Temple–Kato bounds from the top down for a hindered plane rotor

(a) A plane rotor has H = −d²/dθ² + V with V = (1/2) cos θ + (1/10) cos 2θ, on 2π-periodic functions and in units of its rotational constant. E₀ < E₁ < … are its levels among states even in θ. Starting from a crude lower bound on E₂, enclose E₁ and then E₀.
(b) As in (a), with V = cos θ + (1/10) cos 2θ.

Bounds are rounded outwards (lower ones down, upper ones up), and energy variances are rounded up. Gaps and percentages come from the rounded numbers as printed.

(a) With c = cos θ ∈ [−1, 1], V = c²/5 + c/2 − 1/10.

Without V, level n is n². Since
  V + 2/5 = c²/5 + c/2 + 3/10 = (c + 1)(c/5 + 3/10) ≥ 0
min–max gives E₂ ≥ 4 − 2/5 = 18/5.

Write η for a state's mean energy and σ² for its variance. For χ = 3/10 + c − c²/5, (H − 1)χ = −c⁴/25 + c³/10 − c²/50 + c/20 + 7/100. Averaging over the normalized measure, ⟨cⁿ⁺²⟩/⟨cⁿ⟩ = (n + 1)/(n + 2) and odd moments vanish, so ⟨c²⟩ = 1/2, ⟨c⁴⟩ = 3/8, ⟨c⁶⟩ = 5/16 and ⟨c⁸⟩ = 35/128. Then
  ‖χ‖² = ⟨c⁴/25 − 2c³/5 + 22c²/25 + 3c/5 + 9/100⟩ = 3/200 + 11/25 + 9/100 = 109/200
  (χ, (H − 1)χ) = ⟨c⁶/125 − 3c⁵/50 + 23c⁴/250 + 3c²/100 + 17c/200 + 21/1000⟩ = 1/400 + 69/2000 + 3/200 + 21/1000 = 73/1000
  ‖(H − 1)χ‖² = ⟨c⁸/625 − c⁷/125 + 29c⁶/2500 − c⁵/125 + 3c⁴/625 + 3c³/250 − 3c²/10000 + 7c/1000 + 49/10000⟩ = 7/16000 + 29/8000 + 9/5000 − 3/20000 + 49/10000 = 849/80000
so η₁ = 1 + (73/1000)/(109/200) = 618/545 and σ₁² = (849/80000)/(109/200) − (73/545)² < 0.00154. As (H − E₁)(H − 18/5) ≥ 0, E₁ ≥ 618/545 − 0.00154/(18/5 − 618/545) > 1.133320.

Now E₁ ≥ 9/8 serves in Temple's inequality for the lowest level. For ψ = 1 − 5c/12, Hψ = −c³/12 − c²/120 + c/8 − 1/10. With the same moments,
  ‖ψ‖² = ⟨25c²/144 − 5c/6 + 1⟩ = 25/288 + 1 = 313/288
  (ψ, Hψ) = ⟨5c⁴/144 − 23c³/288 − 29c²/480 + c/6 − 1/10⟩ = 5/384 − 29/960 − 1/10 = −15/128
  ‖Hψ‖² = ⟨c⁶/144 + c⁵/720 − 299c⁴/14400 + 7c³/480 + 83c²/4800 − c/40 + 1/100⟩ = 5/2304 − 299/38400 + 83/9600 + 1/100 = 1501/115200
so η = (−15/128)/(313/288) = −135/1252 and σ² = (1501/115200)/(313/288) − (135/1252)² < 0.000363. Thus E₀ ≥ −135/1252 − 0.000363/(9/8 + 135/1252) > −0.108122.

Since E₀ ≤ −135/1252, also (H + 135/1252)(H − E₁) ≥ 0, and χ gives Kato's E₁ ≤ 618/545 + 0.00154/(618/545 + 135/1252) < 1.135186.

So −0.108122 ≤ E₀ ≤ −0.107827, a gap of 0.10% of the zero-point energy (0.292). Numerically (uncertified) E₀ ≈ −0.1079790. On the same scale the lower bound misses it by 0.049%, and the upper by 0.052%. The interval 1.133320 ≤ E₁ ≤ 1.135186, around the numerical 1.1343225, is 0.15% of the numerical spacing. Note that η₁ ≈ 1.1339450 lies below E₁, so it is no upper bound.

(b) With c = cos θ ∈ [−1, 1], V = c²/5 + c − 1/10.

Without V, level n is n². Since
  V + 9/10 = c²/5 + c + 4/5 = (c + 1)(c/5 + 4/5) ≥ 0
min–max gives E₂ ≥ 4 − 9/10 = 31/10.

For χ = 11/20 + c − 2c²/5, (H − 1)χ = −2c⁴/25 − c³/5 − c²/20 + 9c/20 + 39/200. Averaging over the normalized measure, ⟨cⁿ⁺²⟩/⟨cⁿ⟩ = (n + 1)/(n + 2) and odd moments vanish, so ⟨c²⟩ = 1/2, ⟨c⁴⟩ = 3/8, ⟨c⁶⟩ = 5/16 and ⟨c⁸⟩ = 35/128. Then
  ‖χ‖² = ⟨4c⁴/25 − 4c³/5 + 14c²/25 + 11c/10 + 121/400⟩ = 3/50 + 7/25 + 121/400 = 257/400
  (χ, (H − 1)χ) = ⟨4c⁶/125 − 28c⁴/125 − 17c³/50 + 689c²/2000 + 177c/400 + 429/4000⟩ = 1/100 − 21/250 + 689/4000 + 429/4000 = 411/2000
  ‖(H − 1)χ‖² = ⟨4c⁸/625 + 4c⁷/125 + 6c⁶/125 − 13c⁵/250 − 2087c⁴/10000 − 123c³/1000 + 183c²/1000 + 351c/2000 + 1521/40000⟩ = 7/4000 + 3/200 − 6261/80000 + 183/2000 + 1521/40000 = 5441/80000
so η₁ = 1 + (411/2000)/(257/400) = 1696/1285 and σ₁² = (5441/80000)/(257/400) − (411/1285)² < 0.00356. As (H − E₁)(H − 31/10) ≥ 0, E₁ ≥ 1696/1285 − 0.00356/(31/10 − 1696/1285) > 1.3178.

Now E₁ ≥ 13/10 serves in Temple's inequality for the lowest level. For ψ = 1 − 3c/4, Hψ = −3c³/20 − 11c²/20 + 13c/40 − 1/10. With the same moments,
  ‖ψ‖² = ⟨9c²/16 − 3c/2 + 1⟩ = 9/32 + 1 = 41/32
  (ψ, Hψ) = ⟨9c⁴/80 + 21c³/80 − 127c²/160 + 2c/5 − 1/10⟩ = 27/640 − 127/320 − 1/10 = −291/640
  ‖Hψ‖² = ⟨9c⁶/400 + 33c⁵/200 + 41c⁴/200 − 131c³/400 + 69c²/320 − 13c/200 + 1/100⟩ = 9/1280 + 123/1600 + 69/640 + 1/100 = 1291/6400
so η = (−291/640)/(41/32) = −291/820 and σ² = (1291/6400)/(41/32) − (291/820)² < 0.0316. Thus E₀ ≥ −291/820 − 0.0316/(13/10 + 291/820) > −0.3740.

Since E₀ ≤ −291/820, also (H + 291/820)(H − E₁) ≥ 0, and χ gives Kato's E₁ ≤ 1696/1285 + 0.00356/(1696/1285 + 291/820) < 1.3220.

So −0.3740 ≤ E₀ ≤ −0.3548, a gap of 3.6% of the zero-point energy (0.538). Numerically (uncertified) E₀ ≈ −0.36186. On the same scale the lower bound misses it by 2.3%, and the upper by 1.3%. The interval 1.3178 ≤ E₁ ≤ 1.3220, around the numerical 1.32050, is 0.25% of the numerical spacing. Note that η₁ ≈ 1.31984 lies below E₁, so it is no upper bound.